Delsarte–Yudin bounds for 24 pure states on ℂP⁵ with the Coulomb repulsion 1/r

N = 24 pure states of a system with 6 levels act as classical particles. Unit vectors x and y have the distance r = √(1 − |⟨x,y⟩|²). The energy E sums 1/r over all 276 pairs, and E₀ is its minimum.

Bounds are rounded outwards (lower ones down, upper ones up). Gaps come from the printed bounds.

With t = |⟨x,y⟩|², a pair has f(t) = 1/(1 − t)^(1/2). The zonal polynomials of ℂP⁵ are P₁ = (6t − 1)/5, P₂ = (28t² − 14t + 1)/15, P₃ = (120t³ − 108t² + 24t − 1)/35, P₄ = (495t⁴ − 660t³ + 270t² − 36t + 1)/70, … By the addition theorem, each structure factor S_k = 1 + (1/12) Σ_pairs P_k(t) is a sum of squares. For h = Σ c_k P_k,
E = 288 c₀ − 12 h(1) + Σ_pairs (f − h) + 12 Σ_(k≥1) c_k S_k,
so E₀ ≥ 288 c₀ − 12 h(1) if h ≤ f and c₁, c₂, … ≥ 0.

Where should h touch f? The uniform moments are ⟨t^j⟩ = 1/6, 1/21, … If S₁ to S_m vanished, a particle's 23 partners would have Σ t^j = 24⟨t^j⟩ − 1 = 3, 1/7, … up to j = m. Rule m, the Gauss or Radau quadrature for these sums, puts w partners at each root t of a polynomial. As f's derivatives are nonnegative, its Hermite interpolant there is an h ≤ f. Each has c_k ≥ 0, and proves E₀ ≥ 12 Σ w f. The last column is the rule's own 1 + Σ w P_(m+1)(t), which no real configuration can make negative. All entries are calculated from the unrounded t and w.
m | polynomial | t (w) | f(t) | lower bound | S_(m+1)
1 | 23t − 3 | 3/23 (23) | 1.072 | 295.9770 | 0.46
At m = 2 the rule needs w = −40 at t = 0. Rule 1 has S₃ = 1.4, S₄ = 0.86, S₅ = 1.0, S₆ = 1.0, S₇ = 0.97, and nothing negative up to k = 12, so by duality those degrees add nothing.

The tangent at t = 0.13 is, to 7 decimals,
h = 1.0721125 + 0.6161566(t − 0.13)
= 0.9920122 + 0.6161566t
= 1.0947049 + 0.5134639 P₁.
Here f − h = (t − 0.13)² f⁽²⁾(ξ)/2 ≥ 0, h(1) = 1.6081688 and E₀ ≥ 295.976.

The best of 1000 numerical descents has, numerically, 24 inequivalent sites, with t from 0.086 to 0.164. Its verified energy gives 295.9770 ≤ E₀ ≤ 295.9990. Random positions average 306.67, so the correlation energy (the amount that the upper bound saves) is 10.67. Relative to the correlation energy, the gap is 0.21% at degree 1.

Of the remaining gap of 0.0220, Σ (f − h) supplies 96.9% (all shares are uncertified, and from unrounded values). Here the trial's pairs are assigned to the relaxed optimum's nearest shell in t:
r | partners, relaxed | partners, trial | share of gap
0.933 | 23.0 | 23 | 96.9%
The S_k supply 3.1%. Forbidding P_k at degree 1 adds the last column to the relative gap. A 0 means zero within the solvers' tolerance.
k | c_k | relaxed S_k | trial S_k | share of gap | loss
1 | 0.514 | 0 | 0.00011 | 3.1% | 187%

No slack term can exceed the gap, so a ground state has every r ≥ 0.82 (by interval bounds on the last f − h; the trial's least is 0.914) and S₁ ≤ 0.0220/(12c₁) ≤ 0.0036.